Sharing out the kinetic energy in BeHeH⁶⁺ as an evenly spaced chain

Nuclei 1–3, of charges 2, 1, 4, are fixed on the z axis at 0, 0.6 and 1.2. An electron in ℝ³, at distances r₁, r₂, r₃ from them, has H = −½Δ − 2/r₁ − 1/r₂ − 4/r₃ in atomic units. How well do fragments of fewer than 3 nuclei bound its ground energy E from below?

Bounds are rounded outwards (lower ones down, upper ones up). Gaps, and the percentages of them closed, come from the printed bounds.

The point group is C∞v, and no two sites are equivalent. The distances are
site | to 1 | to 2 | to 3
1 | 0 | 0.6 | 1.2
2 | 0.6 | 0 | 0.6
3 | 1.2 | 0.6 | 0

If H is an average of Hamiltonians with charges on fewer sites, E is at least the average of their ground energies, since H's ground state is a trial state for each of these fragments. Single atoms do best with charge 7 each and the weights 2/7, 1/7 and 4/7, which gives E ≥ −24.5. For more sites, a search with linear programs picks weights, and charges in steps of 0.5. Pairs are certified in spheroidal coordinates.

With nearest-neighbour pairs:
−½Δ − 6/r₁ − 1/r₂ (sites 0.6 apart) ≥ −19.68, weight 1/3
−½Δ − 1/r₂ − 6/r₃ (sites 0.6 apart) ≥ −19.68, weight 2/3
The charges add up: (1/3)(6) = 2 on {1}; (1/3)(1) + (2/3)(1) = 1 on {2}; (2/3)(6) = 4 on {3}. So E ≥ −(1/3)(19.68) − (2/3)(19.68) ≥ −19.68.

With all pairs:
−½Δ − 3.5/r₁ − 4/r₃ (sites 1.2 apart) ≥ −11.06, weight 4/7
−½Δ − 2/r₂ − 4/r₃ (sites 0.6 apart) ≥ −11.49, weight 1/7
−½Δ − 2.5/r₂ − 4/r₃ ≥ −12.49, weight 2/7
The charges add up: (4/7)(3.5) = 2 on {1}; (1/7)(2) + (2/7)(2.5) = 1 on {2}; (4/7)(4) + (1/7)(4) + (2/7)(4) = 4 on {3}. So E ≥ −(4/7)(11.06) − (1/7)(11.49) − (2/7)(12.49) ≥ −11.53.

All 3 nuclei together, with 20 Sturmian shells each, give −11.445 ≤ E ≤ −11.424 in 0.5 s. Gaps are measured from −11.424.
fragments | site sets tried | lower | gap/(−E) | previous gap closed | added time
atoms | 3 | −24.5 | 114% | – | –
nearest-neighbour pairs | 2 | −19.68 | 72% | 37% | 0.2 s
all pairs | 3 | −11.53 | 0.93% | 99% | 0.2 s

By weight, the chosen pairs are 0.943 apart, against 0.800 over all 3 pairs. Searching again without one pair takes −11.53 to −19.68 for {1,3} and −14.18 for {2,3}. The pair bound lets each fragment choose its own state, with these uncertified moments:
state | ⟨−½Δ⟩ | ⟨1/r⟩ at 1 | ⟨1/r⟩ at 2 | ⟨1/r⟩ at 3
{1,3}, charges 3.5, 4 | 7.44 | 1.05 | – | 3.71
{2,3}, charges 2, 4 | 8.09 | – | 1.92 | 3.94
{2,3}, charges 2.5, 4 | 8.04 | – | 2.07 | 3.84
all 3 | 7.9 | 0.908 | 1.82 | 3.92